Blume–Emery–Griffiths model on the hcp lattice, with J₁, J₁′, K₁, h and D

The infinite hcp lattice consists of the integer points (x, y, z) with x − y ≡ 0 mod 3 for even z and x − y ≡ 1 mod 3 for odd z, with metric R² = x² + xy + y² + 2z². Each site has a spin S = 0 or ±1, and H = Σ J SᵢSⱼ + Σ K Sᵢ²Sⱼ² + Σ D Sᵢ² − Σ h Sᵢ, counting each pair once, with couplings labelled by symmetry class.

class | R² | example | pairs per site
1 | 3 | (0,0,0) to (1,1,0), Δz = 0 | 3
1′ | 3 | (0,0,0) to (1,0,1), Δz = ±1 | 3

Bound the ground-state energy per site, E₀, for (J₁, J₁′, K₁, h, D) = (3, 1, 2, 9, 1), (3, 2, 2, 10, 9), (3, 2, 3, 35, 3), (3, 1, 1, 28, 1), (5, 3, 2, 1, 4), (4, 3, 1, 17, −2) and (4, −2, 1, 6, 2).

With spatial averages M = ⟨S⟩, Q = ⟨S²⟩, C = ⟨SᵢSⱼ⟩ and X = ⟨Sᵢ²Sⱼ²⟩, the energy per site is E = 3J₁C₁ + 3J₁′C₁′ + 3K₁X₁ − hM + DQ. An inequality that holds in every state of a small cluster can be averaged over all the cluster's symmetry images. That makes it a linear constraint on these moments in any configuration, periodic or not. Below, a, b, c, … are the values on a cluster's sites, in order, and brackets give the classes of their pairs. Each step adds a constraint that the last optimum violates, and minimizes E again. The steps were picked from a wider search, with the final certificate known.

For (3, 1, 2, 9, 1), E = −9M + Q + 9C₁ + 3C₁′ + 6X₁. Term by term, E ≥ −21 at the moments (M, Q, C₁, C₁′, X₁) = (1, 0, −1, −1, 0).
On the site a (0,0,0), the integer N = a has ⟨N⟩ = M and ⟨N²⟩ = Q, so N(N−1) ≥ 0 gives L₁ = −M + Q ≥ 0. It was −1 at the last optimum; now linear programming gives E ≥ −20 at (1, 1, −1, −1, 0).
On (0,0,0), (1,1,0) [in class 1], (a+b)(a+b−1) ≥ 0 gives L₂ = −M + Q + C₁ ≥ 0. It was −1; now E ≥ −11 at (1, 1, 0, −1, 0).
On the sites of L₂, −a² − b² + a²b² ≥ −1 in all 3² states, so L₃ = 1 − 2Q + X₁ ≥ 0. It was −1; now E ≥ −7 at (1/2, 1/2, 0, −1, 0).
On (0,0,0), (1,0,1) [in class 1′], −a − b + ab ≥ −1 in all 3² states, so L₄ = 1 − 2M + C₁′ ≥ 0. It was −1, but (0, 1/2, −1/2, −1, 0) still reaches −7.
On the sites of L₂, ab + a²b² ≥ 0 in all 3² states, so L₅ = C₁ + X₁ ≥ 0. It was −1/2; now E ≥ −5 at (0, 1, −1, −1, 1).
On the equilateral triangle a (0,0,0), b (1,1,0), c (−1,2,0) [all pairs in class 1], (a+b+c)(a+b+c−1) ≥ 0 gives L₆ = −M + Q + 2C₁ ≥ 0. It was −1; now E ≥ −4 at (1/2, 1/2, 0, 0, 0).
On the sites of L₆, −a² − b² − c² + a²b² + a²c² + b²c² ≥ −1 in all 3³ states, so L₇ = 1 − 3Q + 3X₁ ≥ 0. It was −1/2; now E ≥ −11/3 at (1/3, 1/3, 0, −1/3, 0).
On the regular tetrahedron a (2,−1,0), b (0,0,0), c (1,1,0), d (1,0,1) [ab, ac, bc in class 1; ad, bd, cd in 1′], N = a+b+c+d has ⟨N⟩ = 4M and ⟨N²⟩ = 4Q + 6C₁ + 6C₁′, so (N−1)(N−2) ≥ 0 gives L₈ = 1 − 6M + 2Q + 3C₁ + 3C₁′ ≥ 0. It was −4/3; now E ≥ −7/3 at (1/3, 1/3, 0, 1/9, 0).
The certificate is E + 7/3 = L₁ + 2L₅ + 2L₆ + (4/3)L₇ + L₈, in which no term is negative. From above, a search of periodic cells suggests S = +1 where y ≡ 0 mod 3; otherwise S = 0 (6-site cell). Per cell SᵢSⱼ sums to 0 over 18 and 2 over 18 pairs, which matches the optimum, so E₀ = −7/3.
Relative to the ordering energy (a uniformly random configuration’s energy minus this one’s), 10/3 + 7/3 = 17/3, the gap went 329%, 312%, 153%, 82%, 82%, 47%, 29%, 24%, 0, and dropping one constraint reopens it to 5.9% (L₆), 12% (L₇) or 24% (L₈). Dropping just L₁ or L₅ costs nothing. For general couplings the multipliers are (3K₁ + h + D − 3J₁ − 5J₁′)/2 on L₁, 4J₁′ + 3K₁ − h + D on L₅, (3J₁ − 7J₁′ − 3K₁ + h − D)/2 on L₆, (h − 4J₁′ − D)/3 on L₇ and J₁′ on L₈. Varying D alone, the proof holds for −1 ≤ D ≤ 5. Above 5 the structure is beaten by S = +1 at (0,0,0), (0,2,1); otherwise S = 0, with periods (0,0,2), (2,2,0), (−2,4,0) (8-site cell), with moments (1/4, 1/4, 0, 0, 0).

For (3, 2, 2, 10, 9), E = −10M + 9Q + 9C₁ + 6C₁′ + 6X₁. With L₁ to L₈, E ≥ −8/3 at (−1/3, 0, 0, −1, 0).
On the sites of L₄, (a+b)(a+b−1) ≥ 0 gives L₉ = −M + Q + C₁′ ≥ 0. It was −2/3; now E ≥ −1/4 at (1/4, 1/4, 0, 0, 0).
The certificate is E + 1/4 = (17/8)L₁ + 6L₅ + (9/8)L₆ + (1/4)L₈ + (21/4)L₉. Take S = +1 at (0,0,0), (0,2,1); otherwise S = 0, with periods (0,0,2), (2,2,0), (−2,4,0) (8-site cell). Per cell SᵢSⱼ sums to 0 over 24 and 0 over 24 pairs, which matches the optimum, so E₀ = −1/4.
Relative to the ordering energy, 26/3 + 1/4 = 107/12, the gap went 27%, 0, and dropping one constraint reopens it to 6.5% (L₅), 0.93% (L₈) or 27% (L₉). Dropping just L₁ or L₆ costs nothing. As M = 1/4 − (5/8)L₁ + (3/8)L₆ − (1/4)L₈ + (3/4)L₉, any configuration within ε of E₀ has 1/4 − ε ≤ M ≤ 1/4 + (1/3)ε.

For (3, 2, 3, 35, 3), E = −35M + 3Q + 9C₁ + 6C₁′ + 9X₁. With L₁ to L₉, E ≥ −17 at (1, 1, 0, 1, 1).
On the sites of L₂, (a+b−1)(a+b−2) ≥ 0 gives L₁₀ = 1 − 3M + Q + C₁ ≥ 0. It was −1; now E ≥ −109/8 at (5/8, 5/8, 1/4, 1/4, 7/24).
On the sites of L₆, (a+b+c−1)(a+b+c−2) ≥ 0 gives L₁₁ = 2 − 9M + 3Q + 6C₁ ≥ 0. It was −1/4; now E ≥ −40/3 at (2/3, 2/3, 1/3, 1/3, 1/3).
On the sites of L₈, N = a+b+c+d has ⟨N⟩ = 4M and ⟨N²⟩ = 4Q + 6C₁ + 6C₁′, so (N−2)(N−3) ≥ 0 gives L₁₂ = 3 − 10M + 2Q + 3C₁ + 3C₁′ ≥ 0. It was −1/3; now E ≥ −38/3 at (2/3, 2/3, 1/3, 4/9, 1/3).
The certificate is E + 38/3 = (21/2)L₁ + 4L₃ + (5/3)L₇ + (1/2)L₁₁ + 2L₁₂. Take S = 0 where x ≡ 0 mod 3; otherwise S = +1 (6-site cell). Per cell SᵢSⱼ sums to 6 over 18 and 8 over 18 pairs, which matches the optimum, so E₀ = −38/3.
Relative to the ordering energy, 6 + 38/3 = 56/3, the gap went 23%, 5.1%, 3.6%, 0, and dropping one constraint reopens it to 8.9% (L₁), 0.45% (L₃), 4.5% (L₇) or 3.6% (L₁₂). Dropping just L₁₁ costs nothing. For general couplings the multipliers are (2h − 9J₁ − 11J₁′)/2 on L₁, h − 3J₁ − 5J₁′ − 3K₁ − D on L₃, (3J₁ + 5J₁′ + 6K₁ − h + D)/3 on L₇, (J₁ − J₁′)/2 on L₁₁ and J₁′ on L₁₂. Varying J₁′ alone, the proof holds for 1 ≤ J₁′ ≤ 14/5. Above 14/5 the structure is beaten by S = +1 where x + y ≡ 0 mod 2; otherwise S = 0 (4-site cell), with moments (1/2, 1/2, 1/6, 1/6, 1/6).

For (3, 1, 1, 28, 1), E = −28M + Q + 9C₁ + 3C₁′ + 3X₁. With L₁ to L₁₂, E ≥ −13 at (4/5, 1, 2/5, 3/5, 1).
On the sites of L₂, −a − b + a² + b² + ab − a²b² ≥ 0 in all 3² states, so L₁₃ = −2M + 2Q + C₁ − X₁ ≥ 0. It was −1/5; now E ≥ −51/4 at (3/4, 3/4, 1/2, 1/2, 1/2).
The certificate is E + 51/4 = (17/4)L₃ + (3/4)L₄ + (11/2)L₁₀ + (3/4)L₁₂ + (5/4)L₁₃. Take S = 0 at (0,0,0), (0,2,1); otherwise S = +1, with periods (0,0,2), (2,2,0), (−2,4,0) (8-site cell). Per cell SᵢSⱼ sums to 12 over 24 and 12 over 24 pairs, which matches the optimum, so E₀ = −51/4.
Relative to the ordering energy, 2 + 51/4 = 59/4, the gap went 1.7%, 0, and dropping one constraint reopens it to 8.5% (L₃), 1.7% (L₄), 1.7% (L₁₂) or 1.7% (L₁₃). Dropping just L₁₀ costs nothing. The simpler choice of S = 0 where x ≡ 0 mod 3; otherwise S = +1 (6-site cell) has moments (2/3, 2/3, 1/3, 4/9, 1/3), so the certificate's nonzero term is L₄ = 1/9, and it lies (3/4)·(1/9) = 1/12 above the lower bound.

For (5, 3, 2, 1, 4), E = −M + 4Q + 15C₁ + 9C₁′ + 6X₁. With L₁ to L₁₃, E ≥ −13 at (−1, 1, −1, −1, 1).
On the sites of L₂, (a+b)(a+b+1) ≥ 0 gives L₁₄ = M + Q + C₁ ≥ 0. It was −1; now E ≥ −19/2 at (−3/10, 7/10, −2/5, −1, 2/5).
On the sites of L₈, N = a+b+c+d has ⟨N⟩ = 4M and ⟨N²⟩ = 4Q + 6C₁ + 6C₁′, so N(N−1) ≥ 0 gives L₁₅ = −2M + 2Q + 3C₁ + 3C₁′ ≥ 0. It was −11/5; now E ≥ −3 at (−1/3, 2/3, −1/3, −1/3, 1/3).
On the sites of L₈, N = a+b+c+d has ⟨N⟩ = 4M and ⟨N²⟩ = 4Q + 6C₁ + 6C₁′, so N(N+1) ≥ 0 gives L₁₆ = 2M + 2Q + 3C₁ + 3C₁′ ≥ 0. It was −4/3; now E ≥ −4/3 at (0, 2/3, −1/3, −1/9, 1/3).
On the sites of L₈, a² + b² + c² + 2ab + 2ac + ad + 2bc + bd + cd ≥ 0 in all 3⁴ states, so L₁₇ = Q + 2C₁ + C₁′ ≥ 0. It was −1/9; now E ≥ −1 at (0, 1/2, −1/6, −1/6, 1/6).
The certificate is E + 1 = 3L₅ + L₇ + (5/4)L₁₅ + (3/4)L₁₆ + 3L₁₇. Take S = −1 at (0,0,0), (0,2,1); S = +1 at (0,3,0), (2,1,1); otherwise S = 0, with periods (0,0,2), (2,2,0), (−2,4,0) (8-site cell). Per cell SᵢSⱼ sums to −4 over 24 and −4 over 24 pairs, which matches the optimum, so E₀ = −1.
Relative to the ordering energy, 16/3 + 1 = 19/3, the gap went 189%, 134%, 32%, 5.3%, 0, and dropping one constraint reopens it to 5.3% (L₅), 3.2% (L₇), 8.8% (L₁₅), 16% (L₁₆) or 5.3% (L₁₇). The simpler choice of S = −1 where 2x + 3z ≡ 0, 3 mod 6; S = +1 for 4, 5; otherwise S = 0 (6-site cell) has moments (0, 2/3, −1/3, 0, 1/3), so the certificate's nonzero terms are L₁₅ = 1/3 and L₁₆ = 1/3, and it lies (5/4)·(1/3) + (3/4)·(1/3) = 2/3 above the lower bound.

For (4, 3, 1, 17, −2), E = −17M − 2Q + 12C₁ + 9C₁′ + 3X₁. With L₁ to L₁₇, E ≥ −71/8 at (1/4, 1, −3/8, −1/8, 1).
On the regular tetrahedron a (2,−1,0), b (0,0,0), c (1,1,0), d (1,0,1), add these lines, whose means follow the arrows:
  −3(a + b + c + d) → −12M
  2(a² + b² + c²) → 6Q
  3(ab + ac + bc) → 9C₁
  3(ad + bd + cd) → 9C₁′
  −(a²b² + a²c² + b²c²) → −3X₁
Over 3⁴ states the least sum is −3, so L₁₈ = 1 − 4M + 2Q + 3C₁ + 3C₁′ − X₁ ≥ 0. It was −1/2; now E ≥ −97/12 at (1/3, 5/6, −1/4, 1/36, 2/3).
On (0,0,0), (1,1,0), (−1,2,0), add:
  −(a + b + c) → −3M
  −(a² + b² + c²) → −3Q
  ab + ac + bc → 3C₁
  a²b² + a²c² + b²c² → 3X₁
Over 3³ states the least sum is −2, so L₁₉ = 2 − 3M − 3Q + 3C₁ + 3X₁ ≥ 0. It was −1/4; now E ≥ −95/12 at (5/12, 11/12, −1/6, 1/18, 5/6).
On a (2,−1,0), b (0,0,0), c (−2,1,0), d (1,1,0), e (−1,2,0), f (0,3,0), g (1,0,1), k (−1,1,1), l (0,2,1), add:
  −3(g + k + l) − 4(a + c + f) − 8(b + d + e) → −45M
  6(b² + d² + e²) + 2(a² + c² + f²) − (g² + k² + l²) → 21Q
  3(ab + ad + bc + bd + be + ce + de + df + ef) + gk + gl + kl → 30C₁
  2(ag + bg + bk + ck + dg + dl + ek + el + fl) → 18C₁′
  g²k² + g²l² + k²l² − (a²b² + a²d² + b²c² + b²d² + b²e² + c²e² + d²e² + d²f² + e²f²) → −6X₁
Over 3⁹ states the least sum is −8, so L₂₀ = 8 − 45M + 21Q + 30C₁ + 18C₁′ − 6X₁ ≥ 0. It was −1/2; now E ≥ −63/8 at (3/8, 7/8, −1/6, 0, 3/4).
The certificate is E + 63/8 = (27/8)L₃ + (5/8)L₈ + (15/8)L₁₈ + (2/3)L₁₉ + (1/12)L₂₀. Take S = −1 at (0,0,0), (0,2,1); S = 0 at (3,0,0), (1,0,1); otherwise S = +1, with periods (0,0,2), (2,2,0), (−2,4,0) (8-site cell). Per cell SᵢSⱼ sums to −4 over 24 and −4 over 24 pairs, and the moments are (1/4, 3/4, −1/6, −1/6, 1/2), so −63/8 ≤ E₀ ≤ −31/4. The gap, (1/12)·(3/2) = 1/8, comes from L₂₀ = 3/2. The search did not close it.
Relative to the ordering energy, 31/4, the gap went 15%, 4.3%, 2.2%, 1.6%, and dropping one constraint widens it to 12% (L₃), 4.7% (L₈), 8.9% (L₁₈), 3.8% (L₁₉) or 2.2% (L₂₀). The simpler choice of S = −1 where y ≡ 0 mod 3; otherwise S = +1 (6-site cell) has moments (1/3, 1, −1/3, 1/9, 1), so the certificate's nonzero term is L₈ = 1/3, and it lies (5/8)·(1/3) = 5/24 above the lower bound.

For (4, −2, 1, 6, 2), E = −6M + 2Q + 12C₁ − 6C₁′ + 3X₁. With L₁ to L₂₀, E ≥ −23/3 at (0, 2/3, −1/3, 1, 1/3).
On the sites of L₈, N = a+b+c−d has ⟨N⟩ = 2M and ⟨N²⟩ = 4Q + 6C₁ − 6C₁′, so N(N−1) ≥ 0 gives L₂₁ = −M + 2Q + 3C₁ − 3C₁′ ≥ 0. It was −8/3; now E ≥ −7/3 at (1/3, 1, −1/3, 2/9, 1).
On a (2,−1,0), b (0,0,0), c (3,0,0), d (1,1,0), e (−1,2,0), f (2,2,0), g (0,3,0), k (1,0,1), l (2,1,1), m (0,2,1), add:
  −2(a + b + c + d + e + f + g + k + l + m) → −20M
  2(a² + b² + c² + e² + f² + g² + k² + l² + m²) → 18Q
  4(kl + km + lm) + 3(ab + ad + bd + cd + cf + de + df + dg + eg) + ac + be + fg → 42C₁
  −2(ak + bk + cl + em + fl + gm) − 4(dk + dl + dm) → −24C₁′
  a²d² + b²d² + c²d² + d²e² + d²f² + d²g² − (a²b² + a²c² + b²e² + c²f² + e²g² + f²g²) → 0, in class 1
Over 3¹⁰ states the least sum is −6, so L₂₂ = 3 − 10M + 9Q + 21C₁ − 12C₁′ ≥ 0. It was −1, but (2/15, 4/5, −1/3, 7/45, 3/5) still reaches −7/3.
On the sites of L₂₂, add:
  −(a + b + c + e + f + g) − 3d → −9M
  a² + b² + c² + e² + f² + g² − d² → 5Q
  3(ad + bd + cd + de + df + dg) + 2(ab + cf + eg) + ac + be + fg + kl + km + lm → 30C₁
  −2(ak + bk + cl + dk + dl + dm + em + fl + gm) → −18C₁′
  a²d² + b²d² + c²d² + d²e² + d²f² + d²g² + k²l² + k²m² + l²m² − (a²c² + b²e² + f²g²) → 6X₁
Over 3¹⁰ states the least sum is −6, so L₂₃ = 6 − 9M + 5Q + 30C₁ − 18C₁′ + 6X₁ ≥ 0. It was −2/5; now E ≥ −62/27 at (5/27, 7/9, −8/27, 13/81, 16/27).
The certificate is E + 62/27 = (19/18)L₆ + (22/27)L₁₉ + (35/27)L₂₁ + (1/27)L₂₂ + (5/54)L₂₃. Take S = −1 where y ≡ 0, 3 mod 7; S = 0 for 4, 6; otherwise S = +1 (14-site cell). Per cell SᵢSⱼ sums to −12 over 42 and 6 over 42 pairs, and the moments are (1/7, 5/7, −2/7, 1/7, 10/21), so −62/27 ≤ E₀ ≤ −16/7. The gap, (1/27)·(2/7) = 2/189, comes from L₂₂ = 2/7. The search did not close it.
Relative to the ordering energy, 8/3 + 16/7 = 104/21, the gap went 109%, 0.96%, 0.96%, 0.21%, and dropping one constraint widens it to 3.9% (L₆), 7.7% (L₁₉), 7.7% (L₂₁), 0.96% (L₂₂) or 0.96% (L₂₃). The simpler choice of S = +1 where y ≡ 0 mod 3; otherwise S = 0 (6-site cell) has moments (1/3, 1/3, 0, 1/9, 0), so the certificate's nonzero terms are L₂₂ = 4/3 and L₂₃ = 8/3, and it lies (1/27)·(4/3) + (5/54)·(8/3) = 8/27 above the lower bound.

The searches whose results were kept took 2 s.